The dipole moment μ_z of H₃CB from energy bounds alone

H₃CB has C–B in that order along the threefold axis z, and one H in the yz plane. It has C–H = 1.11 Å, C–B = 1.54 Å and ∠HCB = 110°. Ĥ is the Coulomb Hamiltonian of 6 electrons (8 more are frozen) in 9 orbitals: 1e⁴ 5a₁² of Hartree–Fock (RHF) in cc-pVDZ, and the 6 virtual combinations closest to the STO-3G space. Its rounded integrals define a finite-basis problem, not the continuum one. Energies are in mEh, with totals counted from E(RHF) = −64.194 Eh. The Fock levels are 1e −576 (51% on C), 5a₁ −326 (89% on B), 2e 201 (93% on B), 3e 627 (49% on C), 6a₁ 634 (51% on H) and 7a₁ 708 (57% on B). Percentages are uncertified weights of orbitals on sets of like atoms and, below, of vectors in excitations i → a of the RHF determinant (only the largest are listed).

ψ is the lowest of 1292 ¹A′ states (in Cs), and A is the dipole moment μ_z, Σqz over all charges q, about the centre of nuclear charge (in D). Operators are projected on these states. Enclose ⟨A⟩ in ψ from the concavity of the lowest energy of Ĥ + λA, using a sharp floor under the second level and these trial states, found anew at each λ in fixed orbitals: configuration interaction truncated by excitation rank. Bounds are rounded outwards. Widths are taken from the printed bounds; other table entries, intermediate steps and diagnostics use unrounded values.

As exceptions, the worked example's bounds on ⟨A⟩, its δ, each λ* and ratios quoted in the text come from the printed numbers. The Ritz bound U is rounded up, and Temple's L down.

Shell by shell, RHF gives −1.059 (frozen electrons) + 4×2.905 (1e) − 2×6.651 (5a₁) ≈ −2.74. A's spectrum lies between A₋ = −37.2 and A₊ = 24.1. With ψ as a trial state, the lowest ¹A′ level of Ĥ + λ(A + 2.7) obeys E₀(λ) ≤ E₀(0) + λ(⟨A⟩ + 2.7). So ⟨A⟩ is enclosed by a Ritz bound U ≥ E₀(0) and Temple's L = E − σ²/(β − E) ≤ E₀(±λ), where E and σ are a trial state's mean energy and spread. β is the second level (at λ = 0, 98% 5a₁ → 2e) rounded down, and is proved by an untimed Cholesky factorization after lifting the lowest state. λ is in mEh per D.

CISDT (394 functions) has U = −45.1. At λ = 20, L = −56.57 − 47.585²/(182 + 56.57) ≈ −66.1, so ⟨A⟩ ≥ −2.7 + (−66.1 + 45.1)/20 ≈ −3.8. At λ = −20, L = −60.71 − 59.303²/(107 + 60.71) ≈ −81.7, so ⟨A⟩ ≤ −2.7 + (−45.1 + 81.7)/20 ≈ −0.8.
λ | E | σ | β | L | ⟨A⟩
−100 | −519.3 | 109 | −518 | −9480.9 | ≤ 91.7
−50 | −134.6 | 67.8 | −11 | −171.9 | ≤ −0.1
−20 | −60.7 | 59.3 | 107 | −81.7 | ≤ −0.8
−10 | −49.7 | 56.6 | 132 | −67.4 | ≤ −0.4
−5 | −46.6 | 55.2 | 144 | −62.7 | ≤ 0.9
0 | −45.2 | 53.8 | 154 | −59.7 | –
5 | −45.3 | 52.3 | 162 | −58.6 | ≥ −5.4
10 | −47.2 | 50.8 | 170 | −59.2 | ≥ −4.2
20 | −56.6 | 47.6 | 182 | −66.1 | ≥ −3.8
50 | −143.4 | 36.7 | 81 | −149.5 | ≥ −4.8
100 | −563.2 | 51.1 | −389 | −578.3 | ≥ −8.1

Summed over excited states, the uncertified curvature −E₀″(0) is χ = 2×1.15²/447 (93% 5a₁² → 2e²) + 2×2.20²/504 (87% 1e → 2e) + 2×3.71²/717 (85% 5a₁ → 7a₁) + … ≈ 0.0659. If the uncertainty δ = U − L(0) = 14.6 and χ stayed constant, ±λ would give a width of 2δ/λ + χλ, which is least, 2.8, at λ* = √(29.2/0.0659) ≈ 21. Of the actual 3.0, rounding aside, about 49% comes from the errors of L, 47% from curvature and the rest from the error of U.

For each trial space, trying round λ in a range set by λ*, the excitation gap and A's spread, and with the width in units of 0.188, the distance from RHF's −2.743 to the uncertified true −2.555:
trial | dimension | ms each | δ | λ* | best λ tried | lower | upper | width
RHF | 1 | <0.1 | 410 | 110 | ±20 | −23 | A₊ | 250
CISD | 102 | 0.6 | 18 | 23 | ±20 | −4.2 | −0.2 | 21
CISDT | 394 | 6 | 15 | 21 | ±20 | −3.8 | −0.8 | 16
CISDTQ | 879 | 53 | 0.24 | 2.7 | ±2 | −2.74 | −2.35 | 2.1
CISDTQ5 | 1197 | 130 | 0.11 | 1.8 | ±2 | −2.68 | −2.42 | 1.4

From CISDT to CISDTQ5, δ shrinks 140-fold and the width 12-fold. The RHF value, −2.743, is first excluded by CISDTQ, and CISDTQ5 proves that correlation in this space raises ⟨A⟩ by 0.06 to 0.33 D. ⟨A⟩ is negative, as CISD is the first to prove. Of the uncertified shift, 0.188, changes of occupation (chiefly 1e −0.036, 5a₁ −0.058, 2e +0.056, 3e +0.028 and 6a₁ +0.005) supply 0.113. The other 0.075 is off-diagonal, A_pq times the density matrix, with its largest terms from 5a₁–7a₁ (2×2.31×0.0231 ≈ 0.11) and 1e–2e (4×1.54×(−0.00600) ≈ −0.037).

Varying C–B, with new orbitals, CISDTQ5 gives:
C–B | RHF value | β − U | δ | λ | lower | upper
1.30 Å | −3.67 | 209 | 0.11 | ±2 | −3.60 | −3.37
1.54 Å | −2.74 | 200 | 0.11 | ±2 | −2.68 | −2.42
1.80 Å | −1.8 | 188 | 0.11 | ±2 | −1.77 | −1.47
2.50 Å | 0.32 | 109 | 0.50 | ±2 | −0.37 | 0.51

So ⟨A⟩ rises at each step from 1.30 Å to 2.50 Å.